The lowest energy per electron in the attractive Hubbard model on the chain of linked pentagons

Spin-½ electrons move on an infinite one-dimensional lattice with sites A, B, C, D and E in each cell. Each cell's bonds, with the far end's cell offset in brackets, are of four types:
  α (in pentagons): A–B, C–D
  β (in pentagons): A–E, D–E
  γ (in pentagons): B–C
  δ (links): D–A(1)
Coordination numbers are 3 for A and D, and 2 for B, C and E.

  H = −Σ_bonds t T_ij + Σ_sites U d_i,

with T_ij = Σ_σ (c†_iσ c_jσ + h.c.), n_i = n_i↑ + n_i↓ and d_i = n_i↑ n_i↓. Here t = 1 and U = −3. What is the least x = x_c for which H + xN ≥ 0 at every electron number N? Then −x_c is the infimum of the energy per electron.

Bounds are rounded outwards (lower ones down, upper ones up), and Lanczos's values of Δ up. Percentages come from the printed bounds.

A lower bound on x_c. A pair of energy Δ shows that x_c ≥ −Δ/2. At wave number k the one-electron levels solve ε⁵ − 6ε³ + (2 cos k)ε² + (6 − 2 cos k)ε + 2 − 2 cos k = 0. Apply 2 c†_A↑ c†_A↓ + c†_B↑ c†_B↓ + c†_C↑ c†_C↓ + 2 c†_D↑ c†_D↓ + c†_E↑ c†_E↓, summed over the cells R with phase exp(ikR) at k = 0, to the empty lattice. Lanczos's recursion from this state has the diagonal elements −3, 0, −1746/1957, ≈0.32395, ≈−1.1504 and squared couplings 112/11, 1957/308, ≈5.0449, ≈5.3877. Numbers marked ≈ are rounded from exact fractions, which the later steps use. Two vectors give Δ = −1.5 − √(2.25 + 112/11) ≤ −5.0258, and further ones −5.4835, −5.5879 and −5.6202.
A larger basis has every configuration, up to translation, that H reaches in a few steps from a pair within one site. With 151 of them, the lowest Δ is about −5.633 at k = 0, −5.620 at π/6, −5.584 at π/3, −5.524 at π/2, −5.441 at 2π/3, −5.338 at 5π/6 and −5.221 at π. At k = 0 the proved bounds are:
steps | configurations | x_c is at least
1 | 17 | 2.5163
2 | 35 | 2.7560
3 | 51 | 2.7982
4 | 69 | 2.8111
6 | 101 | 2.8158
9 | 151 | 2.8163
Going on to 201 configurations adds nothing at this precision.
One electron at k = 0 has energy at most −2.4811, so x_c ≥ 2.4811, which is no better.

An upper bound. Spread the terms of one cell of H + xN over equivalent places in a cluster operator h, or in several (I, II, …). The whole is then a positive sum of symmetric copies of these, so if the empty state is lowest in each, it is an exact ground state. The table has the least x for which this was proved, with each type of term's total shared equally and with the shares optimized. In equal sharing, each of several clusters counts once for every symmetric copy that it has per cell. The equivalent sites are A ~ D and B ~ C. Sites are named by position, so B1 is site B of cell 1.
row | sites | bonds | equal weights | optimized | excess over 2.8163 | seconds
(a) | B0 C0; A0 B0; A0 E0; D0 A1 | 1γ; 1α; 1β; 1δ | 3.843 | 3.312 | 18% | <0.1
(b) | A0 B0 E0; A0 B0 C0; C0 D0 A1 | 1α 1β; 1α 1γ; 1α 1δ | 3.890 | 3.172 | 13% | 0.2
(c) | A0 B0 C0; D0 E0 A1 | 1α 1γ; 1β 1δ | 3.613 | 3.128 | 11% | 0.1
(d) | A0 B0 C0 E0; C0 D0 E0 A1 | 1α 1β 1γ; 1α 1β 1δ | 3.379 | 3.041 | 8.0% | 0.2
(e) | C0 D0 E0 A1; A0 B0 C0 D0 | 1α 1β 1δ; 2α 1γ | 3.818 | 3.033 | 7.7% | 0.2
(f) | B0 C0 D0 E0 A1 | 1α 1β 1γ 1δ | 3.711 | 2.997 | 6.4% | 0.1
(g) | A0 B0 C0 D0 E0 A1 | 2α 2β 1γ 1δ | 3.135 | 2.926 | 3.9% | 0.3
(h) | A0 B0 C0 D0 E0 A1 B1 | 3α 2β 1γ 1δ | 3.119 | 2.910 | 3.3% | 1
(i) | D0 A1 B1 C1 D1 E1 A2 | 2α 2β 1γ 2δ | 3.312 | 2.889 | 2.6% | 0.5

Row (a), with sites numbered from 1 as listed, has bonds γ 12 in I, α 12 in II, β 12 in III and δ 12 in IV. At x = 3.32, take
  h on I = −T_12 − 0.792(d_1 + d_2)/2 + 2.216(n_1 + n_2)/2.
  h on II = −2 T_12 + 0.208 d_1 − 5.208 d_2 + 1.11 n_1 + 4.424 n_2.
  h on III = −2 T_12 − 2 d_1 − 3 d_2 + 2.213 n_1 + 3.32 n_2.
  h on IV = −T_12 − 4.208(d_1 + d_2)/2 + 3.317(n_1 + n_2)/2.
With 1, 2, … electrons the lowest levels are all positive: about 0.11, 0.008, 1.93, 3.64 on I; 0.17, 0.01, 3.54, 6.07 on II; 0.69, 0.01, 3.80, 6.07 on III; 0.66, 0.005, 1.87, 2.43 on IV. So x_c ≤ 3.32. The table's 3.312 has a separate certificate, not shown, with less rounded coefficients.

Row (b) has bonds α 12, β 13 in I, α 12, γ 23 in II and α 12, δ 23 in III. At x = 3.18, take
  h on I = −0.284 T_12 − 2 T_13 − 2.153 d_1 + 0.433 d_2 − 3 d_3 + 2.474 n_1 + 0.071 n_2 + 3.18 n_3.
  h on II = −0.347 T_12 − T_23 + 0.083 d_1 − 2.095 d_2 − 0.819 d_3 + 0.101 n_1 + 2.129 n_2 + 1.137 n_3.
  h on III = −1.369 T_12 − T_23 − 4.257 d_2 + 0.327 d_3 − 3.519 d_1 + 3.285 n_2 + 0.5 n_3 + 3.023 n_1.
The levels are all positive: about 0.004, 0.01, 0.17, 0.70, 4.45, 6.73 on I; 0.004, 0.008, 0.32, 0.56, 2.67, 3.90 on II; 0.11, 0.009, 1.07, 1.91, 4.68, 6.17 on III. So x_c ≤ 3.18. The table's 3.172 has a separate certificate.

Row (f) has bonds α 23, β 34, γ 12, δ 35. At x = 3, take
  h = −2 T_23 − 2 T_34 − T_12 − T_35 − 5.699 d_3 − 0.301 d_5 − 0.274 d_1 − 5.726 d_2 − 3 d_4 + 5.249 n_3 + 0.751 n_5 + 0.71 n_1 + 5.29 n_2 + 3 n_4.
The levels are all positive: about 0.27, 0.007, 0.49, 0.77, 1.83, 2.43, 5.48, 6.85, 12.19, 15.00. So x_c ≤ 3. The table's 2.997 has a separate certificate.

Row (g) has bonds α 12 34, β 15 45, γ 23, δ 46. At x = 2.93, take
  h = −0.029 T_12 − 1.971 T_34 − 0.485 T_15 − 1.515 T_45 − T_23 − T_46 + 0.249 d_1 − 5.29 d_4 − 0.959 d_6 − 0.703 d_2 − 5.297 d_3 − 3 d_5 + 0.121 n_1 + 4.699 n_4 + 1.04 n_6 + 0.931 n_2 + 4.929 n_3 + 2.93 n_5.
The levels are all positive: about 0.003, 0.007, 0.13, 0.41, 0.89, 1.15, 2.43, 3.10, 5.75, 7.01, 11.86, 14.30. So x_c ≤ 2.93. The table's 2.926 has a separate certificate.

Row (i) is best, and equal weights reach only 3.119. Result: 2.8163 ≤ x_c ≤ 2.889. So no larger complex can lie more than 0.0727 per electron below the best of the trial states. The upper bound comes from row (i), by a separate certificate that is not shown.